Certified correlations of the spin-1 XXZ bond-alternating chain

Each cell n ∈ ℤ has spins aₙ and bₙ of length 1 (ħ = 1), and

H = Σₙ [aˣₙbˣₙ + aʸₙbʸₙ + 0.25 aᶻₙbᶻₙ + 2 (bˣₙaˣₙ₊₁ + bʸₙaʸₙ₊₁) + 0.5 bᶻₙaᶻₙ₊₁].

Bound the mean of O = (aᶻₙ)², averaged over n, in every ground state, and then other correlations.

Bounds, including those on probabilities, are rounded outwards (lower ones down, upper ones up). Widths and probabilities come from the printed bounds.

The spectrum of O runs from 0 to 1. A matrix-product state of bond dimension χ = 48 has energy at most U = −3.5821 per cell. A ground state of H is a trial state for H + tΣₙO, so if that operator's energy is at least L(t), then t⟨O⟩ ≥ L(t) − U.

For t = 2, that operator is the sum of the translates of

K = 0.5 (aˣ₁bˣ₁ + aʸ₁bʸ₁) + 0.5 (aˣ₂bˣ₂ + aʸ₂bʸ₂) − 0.5 aᶻ₁bᶻ₁ + 0.75 aᶻ₂bᶻ₂ + 2 (bˣ₁aˣ₂ + bʸ₁aʸ₂) + 0.5 bᶻ₁aᶻ₂ + 2 (aᶻ₂)².

The lowest sectors of K begin at −2.886 for total Sᶻ = 0, −2.834 for ±1 and −2.648 for ±2. So ⟨O⟩ ≥ (−2.886 + 3.5821)/2 ≥ 0.348.

For t = −2, take

K = aˣ₁bˣ₁ + aʸ₁bʸ₁ + 0.25 aᶻ₁bᶻ₁ + 2 (bˣ₁aˣ₂ + bʸ₁aʸ₂) + 0.5 bᶻ₁aᶻ₂ − 0.42 (aᶻ₁)² − 1.58 (aᶻ₂)².

The sectors of K begin at −4.9343 for total Sᶻ = 0, −4.933 for ±1, −3.575 for ±2 and −1.25 for ±3. So ⟨O⟩ ≤ (−4.935 + 3.5821)/(−2) ≤ 0.677.

Averaged over translations, any state's density matrix on the consecutive sites a₁, b₁, a₂, b₂, a₃, b₃ (written a₁…b₃) has equal marginals on its first and last four spins. Minimizing the energy over all such matrices, at round values of t picked with hindsight from the optimization below, gives:

t | L(t) | ⟨O⟩
−5 | −7.042 | ≤ 0.692
−2 | −4.825 | ≤ 0.622
−1 | −4.207 | ≤ 0.625
1 | −3.187 | ≥ 0.395
2 | −2.783 | ≥ 0.399
5 | −1.919 | ≥ 0.332

With t optimized for each side, and shown rounded, the interval closes as follows. Each row rests on separate certificates, which are not printed. Widths are fractions of the operator's spectral range.

best cluster tried of each length, by L(0) | L(0) | best t (lower, upper) | ⟨O⟩ | width | time
a₁b₁a₂ | −3.867 | 3.72, −2.05 | 0.254 to 0.676 | 42% | 0.1 s
a₁…b₂ | −3.768 | 2.39, −2.352 | 0.351 to 0.672 | 32% | 0.2 s
a₁…a₃ | −3.669 | 1.58, −1.52 | 0.390 to 0.618 | 23% | 0.6 s
a₁…b₃ | −3.660 | 1.49, −1.47 | 0.403 to 0.617 | 21% | 3 s

Without any U, a₁…b₃ allows 0 to 1; with U = −2.99999 (χ = 1), 0.216 to 0.809; with U = −3.504 (χ = 2), 0.360 to 0.661; with U = −3.5721 (χ = 4), 0.397 to 0.623.

The same method bounds other means. The last two columns, from the density matrix that gives L(0) and from the trial state, are uncertified.

operator | spectral range | proved on a₁…b₃ | width | at L(0) | trial state
aˣₙbˣₙ + aʸₙbʸₙ | 2.828 | −1.135 to −0.668 | 17% | −0.953 | −0.905
aᶻₙbᶻₙ | 2 | −0.274 to −0.003 | 14% | −0.135 | −0.119
bˣₙaˣₙ₊₁ + bʸₙaʸₙ₊₁ | 2.828 | −1.341 to −1.135 | 7.3% | −1.253 | −1.242
bᶻₙaᶻₙ₊₁ | 2 | −0.477 to −0.199 | 14% | −0.334 | −0.325
(aᶻₙ)² | 1 | 0.403 to 0.617 | 21% | 0.510 | 0.511
aᶻₙaᶻₙ₊₁ | 2 | −0.102 to 0.129 | 12% | −0.001 | 0.002
aˣₙaˣₙ₊₁ + aʸₙaʸₙ₊₁ | 2.828 | 0.602 to 1.022 | 15% | 0.857 | 0.798
aᶻₙbᶻₙ₊₁ | 2 | −0.173 to 0.105 | 14% | −0.038 | −0.009
aˣₙbˣₙ₊₁ + aʸₙbʸₙ₊₁ | 2.828 | −1.024 to −0.469 | 20% | −0.835 | −0.659

These averages over n have consequences. The spins bₙ and aₙ₊₁ are entangled for at least some n, as −1.135 < −1, the limit for separable states. The spin aₙ has z component 0 with mean probability 38.3 to 59.7%. The signs of ⟨aᶻₙaᶻₙ₊₁⟩ and ⟨aᶻₙbᶻₙ₊₁⟩ stay open.